When does a Dirac level dive? Critical couplings of the softened and screened field (2 + r)/(2(r + 0.02)(1 + r)) in two dimensions

In the continuum in two dimensions (ħ = c = 1, unit mass), the radial Dirac equations are G′ + κG/r = (1 + E − V)F and F′ − κF/r = (1 − E + V)G. Here V = −ζf, with f = (2 + r)/(2(r + 0.02)(1 + r)). For κ = −1/2, 1/2 and −3/2, bound the ζ at which the lowest level reaches the lower continuum, E = −1. Errors are relative to that ζ.

Bounds are rounded outwards (lower ones down, upper ones up). Errors come from the printed numbers.

At E = −1, eliminating F leaves the form ∫[(G′ + κG/r)²/(ζf) + (2 − ζf)G²] dr, which is positive until the level dives. Completing the square with any y(r) gives ζ ≥ inf L, where L = (2 + y′ − 2κy/r)/((1 + y²)f). Setting the form to zero for a trial G, with averages in G², gives ζ ≤ (1 + √(1 + PK))/P, with P = ⟨f⟩ and K = ⟨(G′/G + κ/r)²/f⟩. From a simple start, and with coefficients from convex optimization, each step adds the term that does best and can be rounded and proved in interval arithmetic, with near ties going to the shorter formula. A few of the others, picked by rank, are compared with it, using unrounded and uncertified optima. The tables give L at a few radii, the lower bound's error, and the time to round and prove it. Errors are measured from the middle of a validated node count's interval.

Take κ = −1/2.
1. With y = 0.9, L = (2 + 0.9/r)/(1.81f) ≥ 0.75, tightest at r ≈ 0.084.
2. Adding ln(1 + 20r) removes 90% of the error. That gain would be 93% as large with 1/(0.2 + r) and 43% with r e^(−5r). With y = 0.18 + 0.61 ln(1 + 20r), y′ + y/r = 0.18/r + 0.61(ln(1 + 20r)/r + 20/(1 + 20r)) and L ≥ 1.044, tightest at r ≈ 0.25.
3. Adding 1/(0.2 + r) removes 67% of the error. That gain would be 79% as large with r/√(0.04 + r²) and 12% with e^(−200r). With y = −2.7 + 1.544 ln(1 + 20r) + 0.5545/(0.2 + r), y′ + y/r = −2.7/r + 1.544(ln(1 + 20r)/r + 20/(1 + 20r)) + 2.7725/(r(1 + 5r)²) and L ≥ 1.066, tightest at r ≈ 0.014, 0.14 and 0.93.
4. Adding r e^(−50r) removes 59% of the error. That gain would be 82% as large with r/(0.0004 + r²) and 21% with r/(0.5 + r). With y = −2.5 + 1.4826 ln(1 + 20r) + 0.512/(0.2 + r) + 2r e^(−50r), y′ + y/r = −2.5/r + 1.4826(ln(1 + 20r)/r + 20/(1 + 20r)) + 2.56/(r(1 + 5r)²) + (4 − 100r)e^(−50r) and L ≥ 1.0725, tightest at r ≈ 0.022, 0.13 and 0.77.
A node count gives 1.07693 < ζ < 1.07694.
step | L(0.006) | L(0.033) | L(0.11) | L(0.31) | L(1) | error | time
1 | 2.19 | 0.87 | 0.77 | 1.01 | 2.18 | 30% | 10 ms
2 | 1.336 | 1.051 | 1.061 | 1.047 | 1.220 | 3.1% | 70 ms
3 | 1.124 | 1.083 | 1.068 | 1.075 | 1.068 | 1.0% | 0.2 s
4 | 1.1308 | 1.0731 | 1.0727 | 1.0767 | 1.0747 | 0.41% | 0.3 s
G = √r e^(−6r) has P ≈ 7.70059 and K = ⟨6²/f⟩ ≈ 7.41951, so ζ ≤ 1.120 (4.0%). G = √r e^(−4√r) has P ≈ 6.24894 and K = ⟨(2/√r)²/f⟩ ≈ 5.37503, so ζ ≤ 1.102 (2.3%).

Take κ = 1/2.
1. With y = −0.9, L = (2 + 0.9/r)/(1.81f) ≥ 0.75, tightest at r ≈ 0.083.
2. Adding 1/√r removes 84% of the error. That gain would be 90% as large with ln(1 + 100r). With y = 0.6 − 0.397/√r, y′ − y/r = −0.6/r + 0.5955/r^(3/2) and L ≥ 1.253, tightest at r ≈ 0.020 and 0.21.
3. Adding r/(0.02 + r) removes 58% of the error. That gain would be 95% as large with e^(−2r). With y = 6 − 0.822/√r − 4.83r/(0.02 + r), y′ − y/r = −6/r + 1.233/r^(3/2) + 4.83r/(0.02 + r)² and L ≥ 1.309, tightest at r ≈ 0.0060, 0.066 and 0.22.
A node count gives 1.34903 < ζ < 1.34904.
step | L(0.005) | L(0.026) | L(0.08) | L(0.24) | L(1) | error | time
1 | 2.52 | 0.94 | 0.76 | 0.91 | 2.18 | 44% | 20 ms
2 | 1.501 | 1.262 | 1.314 | 1.258 | 2.606 | 7.1% | 90 ms
3 | 1.313 | 1.338 | 1.312 | 1.310 | 2.133 | 3.0% | 0.3 s
G = r^(3/2) e^(−11r) has P ≈ 5.74793 and K = ⟨(2/r − 11)²/f⟩ ≈ 10.2647, so ζ ≤ 1.53 (13%). G = r² e^(−12r^(1/3)) has P ≈ 4.80785 and K = ⟨(2.5/r − 4/r^(2/3))²/f⟩ ≈ 6.10780, so ζ ≤ 1.3542 (0.38%).

Take κ = −3/2.
1. With y = 0.9, L = (2 + 2.7/r)/(1.81f) ≥ 2, tightest at r ≈ 0.13.
2. Adding ln(1 + 10r) removes 92% of the error. That gain would be 98% as large with 1/(0.2 + r). With y = 0.34 + 0.687 ln(1 + 10r), y′ + 3y/r = 1.02/r + 2.061 ln(1 + 10r)/r + 6.87/(1 + 10r) and L ≥ 2.253, tightest at r ≈ 0.072 and 0.35.
3. Adding r/√(0.0025 + r²) removes 68% of the error. That gain would be 90% as large with e^(−50r). With y = 0.17 + 0.65 ln(1 + 10r) + 0.193r/√(0.0025 + r²), y′ + 3y/r = 0.51/r + 1.95 ln(1 + 10r)/r + 6.5/(1 + 10r) + 15.44(1 + 300r²)/(1 + 400r²)^(3/2) and L ≥ 2.2673, tightest at r ≈ 0.041 and 0.22.
A node count gives 2.27394 < ζ < 2.27395.
step | L(0.02) | L(0.062) | L(0.14) | L(0.3) | L(0.8) | error | time
1 | 3.06 | 2.13 | 2.00 | 2.20 | 3.13 | 12% | 10 ms
2 | 2.574 | 2.255 | 2.263 | 2.254 | 2.313 | 0.92% | 50 ms
3 | 2.3076 | 2.2679 | 2.2681 | 2.2694 | 2.3654 | 0.29% | 0.2 s
G = r^(3/2) e^(−12r) has P ≈ 6.21128 and K = ⟨12²/f⟩ ≈ 29.3244, so ζ ≤ 2.340 (2.9%). G = r^(5/2) e^(−16r^(1/3)) has P ≈ 6.04165 and K = ⟨(1/r − 16/(3r^(2/3)))²/f⟩ ≈ 26.7814, so ζ ≤ 2.2775 (0.16%).

The local and trial bounds alone prove that κ = −1/2 dives before κ = 1/2, and prove that κ = 1/2 dives before κ = −3/2.